Which parts of the repulsion open the window

Example 1: [HS···CH₃···H]⁻ with C 1.85 Å from S and 3.25 Å from H7 (singlet), in 6-31G

The reacting complex [HS···CH₃···H]⁻, with C 1.85 Å from S and 3.25 Å from H7, in a straight line. Its nuclei are fixed at these points, in Å:
C −0.018 −1.009 0
H2 −1.03 −1.387 0
H3 0.504 −1.34 −0.886
H4 0.504 −1.34 0.886
S −0.075 0.84 0
H6 1.248 0.936 0
H7 0.082 −4.257 0
We keep 16 electrons in 26 localized RHF/6-31G orbitals, and freeze 12 core electrons. Filled in Hartree–Fock: 1 = σ(C–H2), 2 = σ(C–H3), 3 = σ(C–H4), 4 = σ(C–S), 5 = sp(S), 6 = pz(S), 7 = σ(S–H6), 8 = s(H7). Empty: 9 = σ*(C–H2), 10 = σ*(C–H3), 11 = σ*(C–H4), 12 = σ*(C–S), 13 = σ*(S–H6). Outer (empty, and beyond the valence shells): 14–17 = s, px, py, pz on C; 18 = s on H2; 19 = s on H3; 20 = s on H4; 21–24 = s, px, py, pz on S; 25 = s on H6; 26 = s on H7.

H is the Hamiltonian in these orbitals, defined by its integrals rounded to doubles, and E₀ is its lowest singlet energy, in this finite basis and not the continuum. Energies are in millihartree, measured from the Hartree–Fock energy, rounded to −438.08618 hartree. Hartree–Fock means the solution that our iterations reach, which need not be the lowest. Bounds are proved, rounding errors included, and other numbers are only computed. The bounds are rounded outwards, and the windows between them come from the printed numbers. A solve can stop short of its optimum, usually by under 0.1 millihartree, so two solves of the same program can differ slightly.

A lower bound L comes from a semidefinite program that writes H − L as a sum of squares, plus terms that vanish at this electron number and spin. The P, Q and G conditions supply the squares O†O in which O is a sum of terms a_p a_q (P), of terms a†_p a†_q (Q), or of terms a†_p a_q and a constant (G). The T2′ condition supplies (C + u)†(C + u) + (C + v)(C + v)†, whose three-body parts cancel. Here C is a sum of cubic terms a†_p a_q a_r, and u and v are sums of single annihilators. The T1 condition supplies C†C + CC† with C a sum of terms a_p a_q a_r. For a singlet, T1 and T2′ each split by the spin of C, into a doublet and a quartet part. The quartet part of T2′ has no u or v, so it is plain T2. The dual program minimizes the energy over one- and two-electron density matrices that give the vanishing terms a zero mean and no allowed square a negative one. No real state need have these relaxed density matrices. A square's mean is a quadratic form in its coefficients, so each condition says that this form's matrix has no negative eigenvalue. To write it, we normal-order the terms with respect to Hartree–Fock, and count distinct products of spin-orbital operators as orthonormal.

In the tables of lower bounds, each row adds its own conditions to P, Q and G. T2′ there means its doublet part. Some rows restrict the index triples pqr of C, but not u and v. Occupied means filled in Hartree–Fock, and outer orbitals are the empty ones beyond the valence shells. Before the bound comes the lowest eigenvalue of the added matrix at the relaxed density matrices of P, Q and G (in the last row, of T1 and the T2 quartet at those of T2′), in thousandths. A negative eigenvalue is a violation, and any above −0.05 is shown as 0. Upper bounds come from selected-CI trial states of up to about a million determinants. For each state we try two or more choices of orbitals and starting point, suggested by a rough solve with the whole T2′ doublet, and keep the most promising. The number in brackets after each upper bound is the state's second-order perturbation correction, which estimates how far the bound is from the truth, unless the search has missed a lower state. Where a second-order correction has too many terms to sum, we estimate it from a random sample of them.

Write H as its Hartree–Fock energy plus F + V, where F is the Fock operator and V the repulsion, both normal-ordered with respect to Hartree–Fock. Without V the lower bound would be exact: the orbital energies have a gap of 272, and for any chemical potential μ in that gap, F − μ(N̂ − N) is a sum of squares, where N̂ counts the electrons and N is their number. To see what makes it inexact we now alter H, and let E₀ be the lowest singlet energy of each altered Hamiltonian.

First we replace V by λV, to see how fast each window opens. Second order (MP2) gives E₀ ≈ −155.2 λ². From the second table on, the exponent is the power of λ that the window follows since the table before, wherever both windows exceed 0.02.

At λ = 0.25, second order gives −9.7, and E₀ ≤ −10.063 (0.00).
conditions | T2′ triples | lowest eigenvalue | E₀ ≥ | window
P, Q and G alone | 0 | – | −12.814 | 2.751
T1 | – | −0.4 | −11.820 | 1.757
T2 quartet | – | −0.4 | −11.361 | 1.298
T2′ with q or r occupied | 9152 | −1.0 | −10.335 | 0.272
T2′ in full | 17576 | −1.3 | −10.071 | 0.008
T2′, T1 and the T2 quartet | – | 0 | −10.071 | 0.008

At λ = 0.6, second order gives −55.9, and E₀ ≤ −61.681 (−0.08).
conditions | T2′ triples | lowest eigenvalue | E₀ ≥ | window | exponent
P, Q and G alone | 0 | – | −79.647 | 17.966 | 2.1
T1 | – | −2.8 | −73.106 | 11.425 | 2.1
T2 quartet | – | −2.5 | −71.150 | 9.469 | 2.3
T2′ with q or r occupied | 9152 | −7.1 | −64.011 | 2.330 | 2.5
T2′ in full | 17576 | −9.1 | −61.873 | 0.192 | –
T2′, T1 and the T2 quartet | – | 0 | −61.873 | 0.192 | –

At λ = 0.75, second order gives −87.3, and E₀ ≤ −99.433 (−0.23).
conditions | T2′ triples | lowest eigenvalue | E₀ ≥ | window | exponent
P, Q and G alone | 0 | – | −129.622 | 30.189 | 2.3
T1 | – | −4.9 | −118.852 | 19.419 | 2.4
T2 quartet | – | −4.3 | −116.301 | 16.868 | 2.6
T2′ with q or r occupied | 9152 | −12.1 | −104.040 | 4.607 | 3.1
T2′ in full | 17576 | −15.6 | −99.972 | 0.539 | 4.6
T2′, T1 and the T2 quartet | – | 0 | −99.972 | 0.539 | 4.6

At λ = 1, second order gives −155.2, and E₀ ≤ −187.610 (−0.84).
conditions | T2′ triples | lowest eigenvalue | E₀ ≥ | window | exponent
P, Q and G alone | 0 | – | −250.374 | 62.764 | 2.5
T1 | – | −10.5 | −229.340 | 41.730 | 2.7
T2 quartet | – | −9.5 | −226.695 | 39.085 | 2.9
T2′ with q or r occupied | 9152 | −25.5 | −200.651 | 13.041 | 3.6
T2′ in full | 17576 | −34.0 | −189.919 | 2.309 | 5.1
T2′, T1 and the T2 quartet | – | −0.1 | −189.919 | 2.309 | 5.1

At λ = 1.2, second order gives −223.5, and E₀ ≤ −285.755 (−2.5).
conditions | T2′ triples | lowest eigenvalue | E₀ ≥ | window | exponent
P, Q and G alone | 0 | – | −395.039 | 109.284 | 3.0
T1 | – | −18.1 | −361.112 | 75.357 | 3.2
T2 quartet | – | −19.9 | −360.495 | 74.740 | 3.6
T2′ with q or r occupied | 9152 | −42.6 | −316.384 | 30.629 | 4.7
T2′ in full | 17576 | −62.1 | −292.763 | 7.008 | 6.1
T2′, T1 and the T2 quartet | – | −0.5 | −292.602 | 6.847 | 6.0

Now we go back to the true F and V, but keep only some classes of V's terms. The class (pq|rs) holds the terms that move one electron from q to p and another from s to r, and their adjoints, where f is a filled orbital and e an empty one.
- (fe|fe): double excitations.
- (fe|ef): exchange between a hole and a particle.
- (ff|ee): attraction between a hole and a particle.
- (ff|ff): scattering of two holes.
- (ee|ee): scattering of two particles.
- (ff|fe): a hole making a particle–hole pair.
- (ee|fe): a particle making a particle–hole pair.
We start from the double excitations alone. Each round tries adding each other class, and keeps the addition that leaves the narrowest T2′ window. We never keep the attraction without both kinds of scattering, which balance it. Before each result we give the first-order change in energy, from the previous trial state. The count of electrons is for the new trial state.

Round 1.
added | first-order change | electrons in empty orbitals | E₀ ≤ | with P, Q and G, ≥ | window | lowest T2′ eigenvalue | with T2′, ≥ | window
nothing, so (fe|fe) alone | – | 0.129 | −153.89 (−0.29) | −197.88 | 43.99 | −19.2 | −154.26 | 0.37
(fe|ef) | 44.8 | 0.081 | −121.57 (−0.14) | −152.25 | 30.68 | −12.3 | −121.80 | 0.23
(ff|ee), (ff|ff) and (ee|ee) | −65.0 | 0.438 | −276.11 (−1.6) | −391.20 | 115.09 | −74.7 | −280.88 | 4.77
(ff|ff) | 34.7 | 0.086 | −126.69 (−0.13) | −138.72 | 12.03 | −5.6 | −127.61 | 0.92
(ee|ee) | 36.5 | 0.085 | −125.37 (−0.13) | −137.88 | 12.51 | −4.2 | −126.24 | 0.87
(ff|fe) | 0.0 | 0.150 | −161.74 (−0.55) | −228.67 | 66.93 | −29.9 | −163.20 | 1.46
(ee|fe) | 0.0 | 0.156 | −164.84 (−0.61) | −246.51 | 81.67 | −41.9 | −166.72 | 1.88
We add (fe|ef).

Round 2.
added | first-order change | electrons in empty orbitals | E₀ ≤ | with P, Q and G, ≥ | window | lowest T2′ eigenvalue | with T2′, ≥ | window
(ff|ee), (ff|ff) and (ee|ee) | −39.4 | 0.192 | −183.33 (−0.44) | −241.63 | 58.30 | −31.3 | −184.92 | 1.59
(ff|ff) | 22.4 | 0.057 | −103.33 (−0.07) | −112.38 | 9.05 | −3.3 | −103.77 | 0.44
(ee|ee) | 23.5 | 0.057 | −102.45 (−0.07) | −112.14 | 9.69 | −3.1 | −102.89 | 0.44
(ff|fe) | 0.0 | 0.088 | −125.04 (−0.27) | −165.92 | 40.88 | −15.7 | −125.67 | 0.63
(ee|fe) | 0.0 | 0.089 | −126.00 (−0.28) | −171.96 | 45.96 | −19.3 | −126.71 | 0.71
We add (ff|ff).

Last, we sort V's terms by how local they are. Put each empty orbital with the filled orbital that it has the largest exchange integral with. That gives the domains {1, 9, 15, 18}, {2, 10, 14, 17, 19}, {3, 11, 20}, {4, 12, 16, 23}, {5, 21, 22}, {6, 24}, {7, 13, 25} and {8, 26}, each with one pair of electrons. We keep all of F. The only terms that the last row lacks are those that transfer two electrons between domains.
terms kept | first-order change | electrons in empty orbitals | E₀ ≤ | with P, Q and G, ≥ | window | lowest T2′ eigenvalue | with T2′, ≥ | window
all four indices in one domain | – | 0.117 | −96.95 (0.00) | −97.69 | 0.74 | −5.5 | −96.97 | 0.02
also those that leave each electron in its own domain | −0.3 | 0.149 | −140.04 (−0.03) | −147.56 | 7.52 | −13.8 | −140.21 | 0.17
also those that swap electrons between two domains | 6.8 | 0.162 | −140.65 (−0.03) | −159.23 | 18.58 | −15.8 | −140.91 | 0.26
also those that transfer one electron in all | 0.6 | 0.189 | −171.82 (−0.43) | −220.13 | 48.31 | −31.1 | −173.16 | 1.34

Example 2: thiirene with its C2–H5 bond stretched to 2.10 Å, in STO-3G

The definitions and methods carry over from above, with every symbol now referring to this example.

Thiirene (C₂H₂S, SMILES C1=CS1, with its heavy atoms numbered from the left), with its C2–H5 bond stretched from 1.06 to 2.10 Å. Its nuclei are fixed at these points, in Å:
C1 −0.695 0.857 0
C2 0.586 0.892 0
S −0.008 −0.852 0
H4 −1.663 1.291 0
H5 2.453 1.851 0
We keep 16 electrons in 14 localized RHF/STO-3G orbitals, and freeze 14 core electrons. Filled in Hartree–Fock: 1 = σ(C1–C2), 2 = π(C1–C2), 3 = σ(C1–S), 4 = σ(C1–H4), 5 = σ(C2–S), 6 = σ(C2–H5), 7 = s(S), 8 = p(S). Empty: 9 = σ*(C1–C2), 10 = π*(C1–C2), 11 = σ*(C1–S), 12 = σ*(C1–H4), 13 = σ*(C2–S), 14 = σ*(C2–H5).

Energies are in millihartree, measured from the Hartree–Fock energy, rounded to −468.74171 hartree.

Occupied means filled in Hartree–Fock.

Write H as its Hartree–Fock energy plus F + V, where F is the Fock operator and V the repulsion, both normal-ordered with respect to Hartree–Fock. Without V the lower bound would be exact: the orbital energies have a gap of 304, and for any chemical potential μ in that gap, F − μ(N̂ − N) is a sum of squares, where N̂ counts the electrons and N is their number.

First we replace V by λV, to see how fast each window opens. Second order (MP2) gives E₀ ≈ −216.0 λ².

At λ = 0.2, second order gives −8.6, and E₀ ≤ −8.979 (0.00).
conditions | T2′ triples | lowest eigenvalue | E₀ ≥ | window
P, Q and G alone | 0 | – | −11.000 | 2.021
T2 quartet | – | −0.7 | −9.645 | 0.666
T2′ with p empty and q and r occupied, or the reverse | 672 | −0.9 | −9.247 | 0.268
T2′ in full | 2744 | −1.5 | −8.985 | 0.006
T2′, T1 and the T2 quartet | – | 0 | −8.985 | 0.006

At λ = 0.6, second order gives −77.8, and E₀ ≤ −90.035 (0.00).
conditions | T2′ triples | lowest eigenvalue | E₀ ≥ | window | exponent
P, Q and G alone | 0 | – | −111.553 | 21.518 | 2.2
T2 quartet | – | −7.6 | −99.450 | 9.415 | 2.4
T2′ with p empty and q and r occupied, or the reverse | 672 | −10.0 | −98.837 | 8.802 | 3.2
T2′ in full | 2744 | −17.0 | −90.392 | 0.357 | –
T2′, T1 and the T2 quartet | – | 0 | −90.392 | 0.357 | –

At λ = 0.8, second order gives −138.2, and E₀ ≤ −171.708 (0.00).
conditions | T2′ triples | lowest eigenvalue | E₀ ≥ | window | exponent
P, Q and G alone | 0 | – | −214.626 | 42.918 | 2.4
T2 quartet | – | −16.0 | −193.407 | 21.699 | 2.9
T2′ with p empty and q and r occupied, or the reverse | 672 | −19.7 | −196.267 | 24.559 | 3.6
T2′ in full | 2744 | −35.1 | −173.126 | 1.418 | 4.8
T2′, T1 and the T2 quartet | – | −0.1 | −173.126 | 1.418 | 4.8

At λ = 1, second order gives −216.0, and E₀ ≤ −290.558 (−0.01).
conditions | T2′ triples | lowest eigenvalue | E₀ ≥ | window | exponent
P, Q and G alone | 0 | – | −369.631 | 79.073 | 2.7
T2 quartet | – | −35.7 | −337.015 | 46.457 | 3.4
T2′ with p empty and q and r occupied, or the reverse | 672 | −27.0 | −353.219 | 62.661 | 4.2
T2′ in full | 2744 | −65.5 | −295.267 | 4.709 | 5.4
T2′, T1 and the T2 quartet | – | −2.4 | −295.025 | 4.467 | 5.1

At λ = 1.25, second order gives −337.5, and E₀ ≤ −522.226 (−0.14).
conditions | T2′ triples | lowest eigenvalue | E₀ ≥ | window | exponent
P, Q and G alone | 0 | – | −660.927 | 138.701 | 2.5
T2 quartet | – | −49.5 | −622.785 | 100.559 | 3.5
T2′ with p empty and q and r occupied, or the reverse | 672 | −33.7 | −643.807 | 121.581 | 3.0
T2′ in full | 2744 | −124.1 | −540.156 | 17.930 | 6.0
T2′, T1 and the T2 quartet | – | −8.6 | −538.745 | 16.519 | 5.9

Now we go back to the true F and V, but keep only some classes of V's terms.
We start from all of them. Each round tries removing each class but the double excitations, and keeps the removal that leaves the narrowest T2′ window.

Round 1.
removed | first-order change | electrons in empty orbitals | E₀ ≤ | with P, Q and G, ≥ | window | lowest T2′ eigenvalue | with T2′, ≥ | window
(fe|ef) | −167.2 | 2.141 | −657.07 (−0.07) | −974.61 | 317.54 | −339.1 | −683.30 | 26.23
(ff|ee) | 733.8 | 0.060 | −99.49 (0.00) | −103.30 | 3.81 | −1.6 | −100.43 | 0.94
(ff|ff) and (ff|ee) | 537.5 | 0.085 | −117.38 (0.00) | −126.99 | 9.61 | −3.7 | −118.46 | 1.08
(ee|ee) and (ff|ee) | 531.3 | 0.086 | −117.26 (0.00) | −127.05 | 9.79 | −3.9 | −118.32 | 1.06
(ff|fe) | 13.4 | 0.835 | −311.94 (−0.02) | −499.72 | 187.78 | −195.7 | −330.23 | 18.29
(ee|fe) | 15.4 | 0.828 | −311.26 (−0.01) | −485.76 | 174.50 | −178.2 | −327.15 | 15.89
We remove (ff|ee).

Round 2.
removed | first-order change | electrons in empty orbitals | E₀ ≤ | with P, Q and G, ≥ | window | lowest T2′ eigenvalue | with T2′, ≥ | window
(fe|ef) | −22.1 | 0.101 | −130.13 (0.00) | −136.52 | 6.39 | −2.1 | −132.18 | 2.05
(ff|ff) | −14.8 | 0.085 | −117.38 (0.00) | −126.99 | 9.61 | −3.7 | −118.46 | 1.08
(ee|ee) | −14.7 | 0.086 | −117.26 (0.00) | −127.05 | 9.79 | −3.9 | −118.32 | 1.06
(ff|fe) | 0.7 | 0.061 | −100.21 (0.00) | −105.02 | 4.81 | −2.0 | −101.15 | 0.94
(ee|fe) | 0.8 | 0.060 | −100.14 (0.00) | −104.86 | 4.72 | −1.9 | −101.08 | 0.94
We remove (ff|fe).

Round 3.
removed | first-order change | electrons in empty orbitals | E₀ ≤ | with P, Q and G, ≥ | window | lowest T2′ eigenvalue | with T2′, ≥ | window
(fe|ef) | −22.6 | 0.104 | −131.99 (0.00) | −140.66 | 8.67 | −4.2 | −134.45 | 2.46
(ff|ff) | −15.0 | 0.087 | −118.49 (0.00) | −129.88 | 11.39 | −4.5 | −119.54 | 1.05
(ee|ee) | −15.0 | 0.087 | −118.43 (0.00) | −130.68 | 12.25 | −5.3 | −119.53 | 1.10
(ee|fe) | 3.0 | 0.058 | −98.76 (0.00) | −102.32 | 3.56 | −1.6 | −99.43 | 0.67
We remove (ee|fe).

Round 4.
removed | first-order change | electrons in empty orbitals | E₀ ≤ | with P, Q and G, ≥ | window | lowest T2′ eigenvalue | with T2′, ≥ | window
(fe|ef) | −21.6 | 0.097 | −128.64 (0.00) | −134.31 | 5.67 | −2.5 | −130.11 | 1.47
(ff|ff) | −14.5 | 0.082 | −116.20 (0.00) | −125.34 | 9.14 | −4.0 | −116.93 | 0.73
(ee|ee) | −14.4 | 0.083 | −116.07 (0.00) | −125.29 | 9.22 | −4.0 | −116.80 | 0.73
We remove (ff|ff).

Last, we sort V's terms by how local they are. Put each empty orbital with the filled orbital that it has the largest exchange integral with. That gives the domains {1, 9}, {2, 10}, {3, 11}, {4, 12}, {5, 13}, {6, 14}, {7} and {8}, each with one pair of electrons.
terms kept | first-order change | electrons in empty orbitals | E₀ ≤ | with P, Q and G, ≥ | window | lowest T2′ eigenvalue | with T2′, ≥ | window
all four indices in one domain | – | 0.371 | −144.15 (0.00) | −145.32 | 1.17 | −10.2 | −144.19 | 0.04
also those that leave each electron in its own domain | −4.4 | 0.441 | −200.31 (0.00) | −214.58 | 14.27 | −48.8 | −201.58 | 1.27
also those that swap electrons between two domains | 14.3 | 0.481 | −206.10 (0.00) | −239.22 | 33.12 | −48.3 | −208.04 | 1.94
also those that transfer one electron in all | −10.8 | 0.660 | −267.92 (0.00) | −339.65 | 71.73 | −66.8 | −272.14 | 4.22

Example 3: the thiocyanate ion with its N–C bond stretched to 1.60 Å, in 6-31G

The definitions and methods carry over from above, with every symbol now referring to this example.

The thiocyanate ion (CNS⁻, SMILES N#C[S-]), with its N–C bond stretched from 1.16 to 1.60 Å. Its nuclei are fixed at these points, in Å:
N 0 0 2.107
C 0 0 0.507
S 0 0 −1.112
We keep 16 electrons in 24 localized RHF/6-31G orbitals, and freeze 14 core electrons. Filled in Hartree–Fock: 1 = s(N), 2 = σ(N–C), 3 = πx(N–C), 4 = πy(N–C), 5 = σ(C–S), 6 = s(S), 7 = px(S), 8 = py(S). Empty: 9 = σ*(N–C), 10 = πx*(N–C–S), 11 = πy*(N–C–S), 12 = σ*(C–S). Outer (empty, and beyond the valence shells): 13–16 = s, px, py, pz on N; 17–20 = s, px, py, pz on C; 21–24 = s, px, py, pz on S.

Energies are in millihartree, measured from the Hartree–Fock energy, rounded to −489.60678 hartree.

Occupied means filled in Hartree–Fock, and outer orbitals are the empty ones beyond the valence shells.

Write H as its Hartree–Fock energy plus F + V, where F is the Fock operator and V the repulsion, both normal-ordered with respect to Hartree–Fock. Without V the lower bound would be exact: the orbital energies have a gap of 418, and for any chemical potential μ in that gap, F − μ(N̂ − N) is a sum of squares, where N̂ counts the electrons and N is their number.

First we replace V by λV, to see how fast each window opens. Second order (MP2) gives E₀ ≈ −341.8 λ².

At λ = 0.3, second order gives −30.8, and E₀ ≤ −29.672 (−0.01).
conditions | T2′ triples | lowest eigenvalue | E₀ ≥ | window
P, Q and G alone | 0 | – | −35.631 | 5.959
T2′ with a repeated index | 1680 | −1.4 | −34.913 | 5.241
T2′ in full | 13824 | −3.1 | −29.705 | 0.033
T2′, T1 and the T2 quartet | – | 0 | −29.705 | 0.033

At λ = 0.5, second order gives −85.4, and E₀ ≤ −81.975 (−0.06).
conditions | T2′ triples | lowest eigenvalue | E₀ ≥ | window | exponent
P, Q and G alone | 0 | – | −99.983 | 18.008 | 2.2
T2′ with a repeated index | 1680 | −4.2 | −97.933 | 15.958 | 2.2
T2′ in full | 13824 | −9.4 | −82.251 | 0.276 | 4.2
T2′, T1 and the T2 quartet | – | 0 | −82.251 | 0.276 | 4.2

At λ = 0.8, second order gives −218.8, and E₀ ≤ −213.039 (−0.77).
conditions | T2′ triples | lowest eigenvalue | E₀ ≥ | window | exponent
P, Q and G alone | 0 | – | −267.071 | 54.032 | 2.3
T2′ with a repeated index | 1680 | −12.4 | −261.544 | 48.505 | 2.4
T2′ in full | 13824 | −29.0 | −215.551 | 2.512 | 4.7
T2′, T1 and the T2 quartet | – | −0.1 | −215.551 | 2.512 | 4.7

At λ = 1, second order gives −341.8, and E₀ ≤ −341.914 (−2.6).
conditions | T2′ triples | lowest eigenvalue | E₀ ≥ | window | exponent
P, Q and G alone | 0 | – | −437.817 | 95.903 | 2.6
T2′ with a repeated index | 1680 | −20.1 | −428.918 | 87.004 | 2.6
T2′ in full | 13824 | −52.3 | −350.358 | 8.444 | 5.4
T2′, T1 and the T2 quartet | – | −0.5 | −350.202 | 8.288 | 5.3

At λ = 1.3, second order gives −577.6, and E₀ ≤ −628.842 (−11.9).
conditions | T2′ triples | lowest eigenvalue | E₀ ≥ | window | exponent
P, Q and G alone | 0 | – | −830.119 | 201.277 | 2.8
T2′ with a repeated index | 1680 | −32.9 | −814.227 | 185.385 | 2.9
T2′ in full | 13824 | −117.1 | −669.621 | 40.779 | 6.0
T2′, T1 and the T2 quartet | – | −6.3 | −666.035 | 37.193 | 5.7

Now we go back to the true F and V, but keep only some classes of V's terms.
We start from all of them. Each round tries removing each class but the double excitations, and keeps the removal that leaves the narrowest T2′ window.

Round 1.
removed | first-order change | electrons in empty orbitals | E₀ ≤ | with P, Q and G, ≥ | window | lowest T2′ eigenvalue | with T2′, ≥ | window
(fe|ef) | −220.5 | 2.532 | −991.35 (−13.8) | −1454.84 | 463.49 | −281.4 | −1058.77 | 67.42
(ff|ee) | 575.2 | 0.080 | −151.65 (−0.08) | −158.73 | 7.08 | −1.5 | −153.52 | 1.87
(ff|ff) and (ff|ee) | 411.4 | 0.110 | −174.59 (−0.17) | −191.12 | 16.53 | −4.4 | −176.63 | 2.04
(ee|ee) and (ff|ee) | 407.9 | 0.111 | −176.08 (−0.17) | −192.08 | 16.00 | −3.7 | −178.10 | 2.02
(ff|fe) | 33.3 | 0.670 | −365.65 (−4.1) | −758.27 | 392.62 | −291.2 | −428.53 | 62.88
(ee|fe) | 53.0 | 0.638 | −350.14 (−3.2) | −691.69 | 341.55 | −251.7 | −402.65 | 52.51
We remove (ff|ee).

Round 2.
removed | first-order change | electrons in empty orbitals | E₀ ≤ | with P, Q and G, ≥ | window | lowest T2′ eigenvalue | with T2′, ≥ | window
(fe|ef) | −43.6 | 0.172 | −219.42 (−0.21) | −234.60 | 15.18 | −2.2 | −225.55 | 6.13
(ff|ff) | −19.2 | 0.110 | −174.59 (−0.17) | −191.12 | 16.53 | −4.4 | −176.63 | 2.04
(ee|ee) | −20.4 | 0.111 | −176.08 (−0.17) | −192.08 | 16.00 | −3.7 | −178.10 | 2.02
(ff|fe) | 1.9 | 0.082 | −154.06 (−0.11) | −162.44 | 8.38 | −1.8 | −155.82 | 1.76
(ee|fe) | 6.6 | 0.079 | −151.63 (−0.09) | −159.84 | 8.21 | −1.7 | −153.28 | 1.65
We remove (ee|fe).

Round 3.
removed | first-order change | electrons in empty orbitals | E₀ ≤ | with P, Q and G, ≥ | window | lowest T2′ eigenvalue | with T2′, ≥ | window
(fe|ef) | −43.7 | 0.172 | −220.12 (−0.22) | −237.35 | 17.23 | −4.8 | −225.87 | 5.75
(ff|ff) | −19.3 | 0.109 | −174.66 (−0.18) | −193.79 | 19.13 | −4.8 | −176.48 | 1.82
(ee|ee) | −20.3 | 0.108 | −175.85 (−0.18) | −193.32 | 17.47 | −4.1 | −177.53 | 1.68
(ff|fe) | 8.4 | 0.073 | −147.65 (−0.04) | −153.88 | 6.23 | −1.5 | −148.82 | 1.17
We remove (ff|fe).

Last, we sort V's terms by how local they are. Put each empty orbital with the filled orbital that it has the largest exchange integral with. That gives the domains {1, 13, 16}, {2, 9, 17}, {3, 10, 14, 18}, {4, 11, 15, 19}, {5, 12, 20}, {6, 21, 24}, {7, 22} and {8, 23}, each with one pair of electrons.
terms kept | first-order change | electrons in empty orbitals | E₀ ≤ | with P, Q and G, ≥ | window | lowest T2′ eigenvalue | with T2′, ≥ | window
all four indices in one domain | – | 0.381 | −123.89 (0.00) | −124.53 | 0.64 | −2.3 | −123.92 | 0.03
also those that leave each electron in its own domain | 4.4 | 0.388 | −245.67 (−0.10) | −260.92 | 15.25 | −22.5 | −247.04 | 1.37
also those that swap electrons between two domains | 19.4 | 0.491 | −250.65 (−0.16) | −286.30 | 35.65 | −29.5 | −253.29 | 2.64
also those that transfer one electron in all | 1.1 | 0.543 | −310.68 (−1.3) | −417.43 | 106.75 | −79.2 | −319.35 | 8.67